Random springs in a harmonic chain of linked triangles: the zero-point energy

Atoms of mass 1 on the infinite chain of linked triangles (each triangle has a base AA and a tip B, and a link joins each base to the next) have one displacement x each. An A site (2/3 of all) has 1 tip bond, 1 base bond and 1 link bond, and a B site has 2 tip bonds. A bond costs ½K(x_i − x_j)², with K = 2 (tip), 4 (base) and 1 (link). Independently, with probability 1/3, each bond has its stiffness multiplied by 1/4.
Bound the quantum ground-state energy per atom, e, with ħ = 1.

Bounds and ranges, including those in percent, are rounded outwards (lower ends down, upper ends up). Gaps and other percentages come from the printed bounds.

Let ξ = 1 or 1/4 be the factor on a bond's stiffness, so that ξ_k = ⟨ξᵏ⟩ = 3/4, 11/16, 43/64, 171/256. With D the force-constant matrix in mass-weighted coordinates, e = ½ tr √D per atom. This is 1.08798 to 1.08805 if every ξ = 1, and 0.54399 to 0.54403 if every ξ = 1/4. It is jointly concave in the ξ's and, as a trace norm, jointly convex in their square roots. By Jensen's inequality, the uniform crystal with ξ = 3/4 gives e ≤ 0.9423, and that with ξ = 25/36 = ⟨√ξ⟩² gives e ≥ 0.9066. The latter is also the energy of two pure domains, up to rounding.

At most μ₀ = 1 mode per atom can have ω > 0. The moments μ_k = tr Dᵏ per atom are sums over closed walks on the springs. Staying on one has the weight K(1/m_i + 1/m_j), and stepping to another at the same atom ±K/m. Using one bond j times brings a factor ξ_j:
μ₁ = 6ξ₁ = 9/2
μ₂ = (100/3)ξ₂ + (64/3)ξ₁² = 419/12
μ₃ = 216ξ₃ + 328ξ₁ξ₂ = 1257/4
μ₄ = (4624/3)ξ₄ + (8128/3)ξ₁ξ₃ + 1104ξ₂² + (1232/3)ξ₁²ξ₂ − (256/3)ξ₁⁴ = 48775/16

Now 2e sums ω over the modes, and μ_k sums ω²ᵏ. By Hölder's inequality, e ≤ ½√(μ₀μ₁) ≤ 1.0607 and e ≥ ½√(μ₁³/μ₂) ≥ 0.8077. Polynomials that are nonnegative for ω ≥ 0 and have no odd power beyond ω, summed over the modes, do better:
(ω − 1)²(ω − 3)²(ω² + 8ω + 19) = ω⁶ − 23ω⁴ + 235ω² − 384ω + 171 ≥ 0, so 768e ≤ 171μ₀ + 235μ₁ − 23μ₂ + μ₃, or e ≤ 0.9632.
ω(ω − 2)²(ω − 3)²(31ω³ + 310ω² + 1111ω + 1500) = 31ω⁸ − 842ω⁶ + 8623ω⁴ − 50004ω² + 54000ω ≥ 0, so 108000e ≥ 50004μ₁ − 8623μ₂ + 842μ₃ − 31μ₄, or e ≥ 0.8706.

Such polynomials with n double roots need the moments up to μ_2n, and the best roots are Gauss nodes. The moments are exact, from an expansion in the fluctuations of ξ with the listed number of terms.
n | μ_2n/μ_(2n−1) | terms | e ≥ | e ≤ | gap/upper bound | seconds from n − 1 to n
2 | 9.70 | 76 | 0.874 | 0.960 | 9.0% | 0.002
3 | 10.4 | 301 | 0.894 | 0.936 | 4.5% | 0.003
4 | 10.7 | 1009 | 0.9041 | 0.9293 | 2.7% | 0.006
5 | 10.8 | 3231 | 0.9105 | 0.9265 | 1.7% | 0.01
6 | 10.9 | 9804 | 0.9127 | 0.9246 | 1.3% | 0.06
8 | 11.0 | 84662 | 0.9156 | 0.9226 | 0.76% | 0.5
10 | 11.1 | 694548 | 0.9173 | 0.9219 | 0.50% | 4
11 | 11.2 | 1968908 | 0.9177 | 0.9216 | 0.42% | 12
In all, 0.9177 ≤ e ≤ 0.9216.

The random mixture lies 1.2% to 1.7% above two pure domains. At other probabilities, with n = 10:
probability | μ₁ | μ₂ | e ≥ | e ≤ | excess over domains
0.1 | 5.55 | 29077/600 | 1.0369 | 1.0405 | 0.3% to 0.7%
0.25 | 4.875 | 1901/48 | 0.9609 | 0.9651 | 0.9% to 1.4%
0.5 | 3.75 | 625/24 | 0.8277 | 0.8327 | 1.4% to 2.1%
0.75 | 2.625 | 671/48 | 0.6873 | 0.6927 | 1.0% to 1.9%
0.9 | 1.95 | 4477/600 | 0.6001 | 0.6052 | 0.2% to 1.2%